A waveguide of width 3 with two bulges

x | 0 | 2 | 4 | 5 | 6 | 10 | 16 | 17
ceiling | 3 | 6 | 5 | 3 | 6 | 4 | 3 | 4
floor | 0 | 1 | 0 | −1 | 0 | 1 | 0 | 1

Two hard walls run straight between these heights, and level beyond them. Bound the eigenvalues λₙ of −∇² below the continuum.

Bounds are rounded outwards (lower ones down, upper ones up), and all levels with the potential V are rounded down. Gaps and percentages come from the printed numbers.

The continuum's edge is π²/9 = 1.096623. A cross-section of width w costs at least V = π²/w², so the lowest level of −f″ + Vf is a lower bound. Trial states f(x) times the local transverse ground state instead see W = V + (π²(a² + ab + b²)/3 + (a − b)²/4)/w², where a and b are the floor's and ceiling's slopes. So every level of −f″ + Wf is an upper bound (Born–Huang).

x | w | a, b | Ww²
0 to 2 | 3 to 5 | 1/2, 3/2 | 25π²/12 + 1/4 = 20.81
2 to 4 | 5 | −1/2, −1/2 | 5π²/4 = 12.34
4 to 5 | 5 to 4 | −1, −2 | 10π²/3 + 1/4 = 33.15
5 to 6 | 4 to 6 | 1, 3 | 16π²/3 + 1 = 53.64
6 to 10 | 6 to 3 | 1/4, −1/2 | 17π²/16 + 9/64 = 10.63
10 to 16 | 3 | −1/6, −1/6 | 37π²/36 = 10.14
16 to 17 | 3 | 1, 1 | 2π² = 19.74

At the energy edge − κ², the solution that decays on the left starts with f′/f = κ. By Sturm, a level lies lower exactly if f has a node or ends with f′/f < −κ. In unit steps, integrate with each step's least V at κ = 0.82, and with its largest W at κ = 0.38. The integration carries unrounded values.

to x | w there | least V | f′/f | largest W | f′/f
1 | 4 | 0.617 | 0.565 | 2.312 | 1.057
2 | 5 | 0.395 | 0.341 | 1.301 | 0.703
3 | 5 | 0.395 | 0.231 | 0.493 | 0.086
4 | 5 | 0.395 | 0.164 | 0.493 | −0.416
5 | 4 | 0.395 | 0.115 | 2.072 | 0.600
6 | 6 | 0.274 | −0.039 | 3.352 | 1.489
7 | 21/4 | 0.274 | −0.205 | 0.386 | 0.275
8 | 9/2 | 0.358 | −0.345 | 0.525 | −0.171
9 | 15/4 | 0.487 | −0.427 | 0.756 | −0.467
10 | 3 | 0.702 | −0.284 | 1.181 | −0.451
11 | 3 | 1.097 | 0.352 | 1.127 | −0.497
12 | 3 | 1.097 | 0.702 | 1.127 | −0.626
13 | 3 | 1.097 | 0.796 | 1.127 | −1.128
14 | 3 | 1.097 | 0.815 | 1.127 | node
15 | 3 | 1.097 | 0.819 | 1.127 | –
16 | 3 | 1.097 | 0.820 | 1.127 | –
17 | 3 | 1.097 | 0.820 | 2.193 | –

The first ends above −0.82 with no node, so no level is below 0.4242. The second has a node, so λ₁ ≤ 0.9523. These and finer steps give these levels, where with V only the first is a bound:

step | levels with V | with W
1 | 0.4307, 0.6818, 0.9881 | 0.9501
1/4 | 0.4790, 0.7238, 1.0504 | 0.8370, 1.0156
1/32 | 0.4955, 0.7383, 1.0679 | 0.8098, 0.9939

Cutting off a lead 1.5 widths down with a Robin wall of coefficient κ leaves a tail that costs at least its threshold minus κ². So λₙ is at least the smaller of that and the cut region's n-th level, which finite elements bound by Lehmann–Goerisch. The same functions, with tails that decay at the rate κ, give upper bounds. Binding is the edge minus the upper bound.

n | κ | lower | upper | binding/edge | gap/binding
1 | 0.6268 | 0.70332 | 0.70356 | 35.8% | 0.061%
2 | 0.4776 | 0.868323 | 0.868362 | 20.8% | 0.017%

Neumann cuts at x = 0 and 17 leave level 3 at or above 1.183, so exactly two levels lie below the edge. Of the binding energies of the first two, in steps of 1/32, V gives 153% and 157%, and W gives 73% and 45%. The stepped V also has one spurious level.